Bounds on the magnetization curve of the spin-1 Heisenberg antiferromagnet on the pendant-spin hyperkagome lattice, J = (1/4, 1)

Spins 1 sit on the infinite hyperkagome lattice with one extra site hanging from every site. Its 3D cell has twelve sites (A1 to A6, B1 to B6), and A4(0,1,0) is A4 shifted by (0,1,0) cells. Each cell's 18 bonds form two symmetry classes:
class 1, J₁ = 1/4: A1–A2, A1–A3, A1–A4, A1–A5, A2–A4(0,1,0), A2–A5, A2–A6(0,1,0), A3–A4, A3–A5(0,0,1), A3–A6(−1,0,0), A4–A6, A5–A6(−1,0,−1) (making a connected net)
class 2, J₂ = 1: A1–B1, A2–B3, A3–B5, A4–B4, A5–B2, A6–B6 (to the pendant sites, making dimers)
H = Σ J Sᵢ·Sⱼ − h Σ Sᶻᵢ counts each bond once, with ħ = 1. Bound the ground-state energy per site e at every h ≥ 0, and the field h* at which all spins become polarized.

Decimal bounds and ranges are rounded outwards (lower ends down, upper ends up). Gaps come from the rounded bounds.

Let c₁, c₂ be the mean of ⟨S·S⟩ over each class, and m that of ⟨Sᶻ⟩, which by site letter is m = (1/2)m(A) + (1/2)m(B). Then e = (1/4)c₁ + (1/2)c₂ − hm. A piece with total spin T has Tᶻ ≤ T, so any rising line under its levels, plotted against T, is an operator inequality in Tᶻ. Averaged over the piece's symmetry copies, it holds for these means in any state. S₁, S₂, … are a piece's spins as listed, and a sum of spins shares its letter with its quantum number.

The bond A1–A2 has levels −2, −1, 1 at T = 0, 1, 2, so c₁ ≥ max[−2, 2m(A) − 2, 4m(A) − 3].
The bond A1–B1 likewise gives c₂ ≥ max[−2, m(A) + m(B) − 2, 2m(A) + 2m(B) − 3].
(a) On the triangle {A1, A2, A5}, T = S₁+S₂+S₃ gives S₁·S₂ + S₁·S₃ + S₂·S₃ = (1/2)T(T+1) − 3. Its lowest level for each T is −3, −2, 0, 3 at T = 0, 1, 2, 3, and Tᶻ averages to 3m(A). So
  3c₁ ≥ max[−3, 3m(A) − 3, 6m(A) − 4, 9m(A) − 6].
(b) On the bow tie {A1, A2, A5, A3, A4}, K = S₂+S₃, L = S₄+S₅, M = K+L and T = S₁+M give 2S₁·M + S₄·S₅ + S₂·S₃ = T(T+1) − M(M+1) + (1/2)L(L+1) + (1/2)K(K+1) − 6. Its lowest level for each T is −7, −8, −8, −8, 0, 10 at T = 0, 1, 2, 3, 4, 5, and Tᶻ averages to 5m(A). So
  10c₁ ≥ max[−8, 40m(A) − 32, 50m(A) − 40].
(c) On the tailed triangle {A1, B1, A2, A5}, K = S₃+S₄, L = S₂+K and T = S₁+L give 2S₁·L + S₃·S₄ = T(T+1) − L(L+1) + (1/2)K(K+1) − 4. Its lowest level for each T is −6, −7, −7, −1, 7 at T = 0, 1, 2, 3, 4, and Tᶻ averages to 3m(A) + m(B). So
  5c₁ + 2c₂ ≥ max[−7, 18m(A) + 6m(B) − 19, 24m(A) + 8m(B) − 25].

Minimizing e under these, with c₁ ≤ 1, c₂ ≤ 1, |m(A)| ≤ 1 and |m(B)| ≤ 1, gives a broken line:
h | optimal c₁, c₂ | optimal m(A), m(B) | e ≥
0 to 4/5 | −3/5, −2 | 11/30, −11/30 | −23/20
4/5 to 1 | −4/5, −3/2 | 1/5, 3/10 | −19/20 − (1/4)h
1 to 2 | −4/5, −1 | 1/5, 4/5 | −7/10 − (1/2)h
2 to 5/2 | −4/5, −3/5 | 1/5, 1 | −1/2 − (3/5)h
5/2 to 3 | −2/3, −1/3 | 1/3, 1 | −1/3 − (2/3)h
3 to 7/2 | 0, 1/3 | 2/3, 1 | 1/6 − (5/6)h
above 7/2 | 1, 1 | 1, 1 | 3/4 − h
As e is concave in h, and its slope is at least −1, only the corners need proof, each by a positive combination of the inequalities. For example:
  h = 0: e = (2/5)c₂ + (1/20)(5c₁ + 2c₂) ≥ −4/5 − 7/20 = −23/20
  h = 2: e = (1/2)(c₂ − 2m(A) − 2m(B)) + (1/4)c₁ ≥ −3/2 − 1/5 = −17/10
  h = 7/2: e = (3/4)(−m(B)) + (1/2)(c₂ − 2m(A) − 2m(B)) + (1/4)(c₁ − 3m(A)) ≥ −3/4 − 3/2 − 1/2 = −11/4

Trial states give upper bounds. In the cone state the spins have azimuth 0° at A1, 120° at A2, 120° at A3, 240° at A4, 240° at A5, 0° at A6, 180° at B1, 60° at B2, 300° at B3, 60° at B4, 300° at B5, 180° at B6, advancing by 120°, 0° and 120° per cell along the axes, and one polar angle θ. So e ≤ −(5/8) sin²θ + (3/4) cos²θ − h cos θ, which is least at cos θ = (4/11)h, up to 1.
State 1 has each class-2 bond at its lowest level with T = Tᶻ = 0: c₁ = 0, c₂ = −2 and m = 0, so e ≤ −1.
State 2 has each class-2 bond at its lowest level with T = Tᶻ = 1: c₁ = 1/4, c₂ = −1 and m = 1/2, so e ≤ −7/16 − (1/2)h.
State 3 has all spins up: c₁ = 1, c₂ = 1 and m = 1, so e ≤ 3/4 − h.

The pieces are added one at a time below. Gaps are relative to 1.000, the size of the trial energy at h = 0. The last column is what the inequalities allow once e is at most the trial energy, before that is rounded.
h | e ≥ from bonds | with (a) | with (b) | with (c) | e ≤ | gap | m over its saturated value
0 | −1.500 | −1.250 | −1.200 | −1.150 | −1.000 (state 1) | 15% | ≤ 0.19
0.5 | −1.500 | −1.250 | −1.200 | −1.150 | −1.000 (state 1) | 15% | ≤ 0.40
1 | −1.500 | −1.250 | −1.200 | −1.200 | −1.000 (state 1) | 20% | ≤ 0.67
1.5 | −1.750 | −1.500 | −1.450 | −1.450 | −1.187 (state 2) | 26% | 0.05 to 0.77
2 | −2.000 | −1.750 | −1.700 | −1.700 | −1.437 (state 2) | 26% | 0.23 to 0.88
2.5 | −2.250 | −2.000 | −2.000 | −2.000 | −1.761 (cone) | 24% | 0.37 to 0.99
3 | −2.500 | −2.334 | −2.334 | −2.334 | −2.250 (state 3) | 8.4% | 0.55 to 1.00

Above h = 7/2 the lower bound equals the polarized state's energy, so h* ≤ 7/2. The cone is lower than that state up to h = 11/4. Small tilts εu, with u = 2, 0, 0, −2, −2, 2, −1, 1, 0, 1, 0, −1 on A1, A2, A3, A4, A5, A6, B1, B2, B3, B4, B5, B6, do better. As Σ(uᵢ − uⱼ)² is 96 and 36 by class, they change a cell's energy by ε²/2 times hΣSᵢuᵢ² − ΣJSᵢSⱼ(uᵢ − uⱼ)² = 20h − 60, which is negative for h < 3. So 3.000 ≤ h* ≤ 3.500.